An acceptor in a cubic valence band

The Luttinger parameters are γ₁ = 1, γ₂ = 0.05 and γ₃ = 0.4. With spin-3/2 matrices J, in effective atomic units, H = 0.5625p² − 0.05Σ_a p_a²J_a² − 0.4Σ_(a<b) p_ap_b(J_aJ_b + J_bJ_a) − 1/r. Enclose E, the lowest level with F_z = L_z + J_z ≡ 1/2 mod 4 and odd parity, in the 3D continuum.

Bounds, including intermediate ones, are rounded outwards (lower ones down, upper ones up), and each ε up to which W ≥ 0 is proved is rounded down. Gaps and percentages come from the printed numbers.

The bands' inverse masses are 0.9 and 1.1 along [001], and 0.2 and 1.8 along [111]. The kinetic energy is ½p·Gp for a 12×12 matrix G, whose symmetric choice has eigenvalues −0.2083 (×4), 1.008 (×4), 2.1 (×2) and 2.3 (×2). The momenta commute, so −0.72iε_abc J_c + 0.47iε_abc J_c³ can be added to G_ab for free, which makes them 0.1920 (×4), 0.2043 (×4), 2.29875 (×2) and 2.90875 (×2).

The kinetic energy is at least 0.0955p², and the sector's lowest Coulomb level has n = 2, so E ≥ −1/(2·0.191·2²) ≥ −0.6545. From above, the trial function r e^(−λr) with nℓ, m, spin = 2p, 1, −1/2 has ⟨H⟩ = 0.49λ² − 0.5λ, and λ = 0.51 gives E ≤ −0.1275.

To prove E ≥ ε, show that H − ε has no negative eigenvalue. For a share t of the kinetic energy, write H − ε = [t(p² + λ²)/2 − 1/r] + W. The bracket is diagonal in the Sturmians, which are Coulomb functions with the common exponent λ and ⟨1/r⟩ = 1. Its entries are tλn − 1, with n = radial nodes + ℓ + 1, so only the first few are negative. W is a sum of squares ‖Xψ‖². Projecting each Xψ on a few Sturmians can only lower it, and leaves a finite matrix (Bazley–Fox).

Now every square is projected on n ≤ N + 1 and ℓ ≤ max ℓ + 1. The upper bound is Rayleigh–Ritz's on n ≤ N, with its own λ, and both are checked in interval arithmetic.
N | max ℓ | functions | λ | t | lower | upper | gap/binding | seconds, given λ
2 | 1 | 3 | 2.1 | 0.19 | −0.431 | −0.241 | 0.56 | 0.06
3 | 2 | 6 | 2.1 | 0.19 | −0.425 | −0.241 | 0.54 | 0.06
4 | 3 | 16 | 2.1 | 0.16 | −0.357 | −0.318 | 0.12 | 0.06
6 | 5 | 47 | 2.1 | 0.15 | −0.3421 | −0.3328 | 0.028 | 0.07
8 | 6 | 89 | 2.1 | 0.15 | −0.3406 | −0.3350 | 0.017 | 0.09
11 | 7 | 212 | 2.1 | 0.15 | −0.33855 | −0.33764 | 0.0027 | 0.2
15 | 8 | 356 | 2.1 | 0.15 | −0.33841 | −0.33771 | 0.0021 | 0.4
19 | 9 | 690 | 2.1 | 0.15 | −0.33817 | −0.33805 | 3.5e-4 | 1
The binding energy obeys 0.33805 ≤ −E ≤ 0.33817, and relative gaps use its lower end. The earlier lower bound falls short of the best upper one by 94% (G's least eigenvalue).

At N = 11 and ε = −0.33855, W = ½p·(G − 0.15)p + 0.0078.

Keeping only the lowest angular momenta, at N = 11 and the same λ, with t searched afresh:
max ℓ | its weight in ψ at N = 19 (uncertified) | lower | upper
1 | 0.8768 | −0.419 | −0.241
3 | 0.1028 | −0.351 | −0.320
5 | 0.0184 | −0.3403 | −0.3351

At N = 11 and λ = 2.1, a small t leaves more Sturmians with tλn < 1, and a large t makes W ≥ 0 fail sooner:
t | 1/(tλ) | W ≥ 0 is proved up to ε = | lower
0.01 | 47.6 | −0.0221 | none found
0.04 | 11.9 | −0.0882 | −0.3394
0.08 | 5.95 | −0.1764 | −0.33890
0.15 | 3.17 | −0.3308 | −0.33855
0.17 | 2.80 | −0.3749 | −0.3749

The best Ritz function's moments (uncertified), with the first trial's in brackets, are ⟨1/r⟩ ≈ 0.676 (0.255), ⟨r⟩ ≈ 1.91 (4.90), ⟨p²⟩ ≈ 2.15 (0.260), ⟨J_z⟩ ≈ 0.769 (−0.500) and ⟨J_z²⟩ ≈ 1.25 (0.250).

Other levels, bounded the same way:
sector | level | lower | upper | level − E ≥ | ≤
F_z ≡ 3/2 mod 4, even | 1 | −0.8292 | −0.8263 | −0.4912 | −0.4881
F_z ≡ 1/2 mod 4, even | 1 | −0.8292 | −0.8263 | −0.4912 | −0.4881
F_z ≡ 3/2 mod 4, odd | 1 | −0.33839 | −0.33771 | −0.00034 | 0.00046

Varying a factor on γ₂ and γ₃:
factor | binding at least | at most
0.3 | 0.14864 | 0.14866
0.6 | 0.19023 | 0.19025
0.9 | 0.27921 | 0.27935
1 | 0.33805 | 0.33817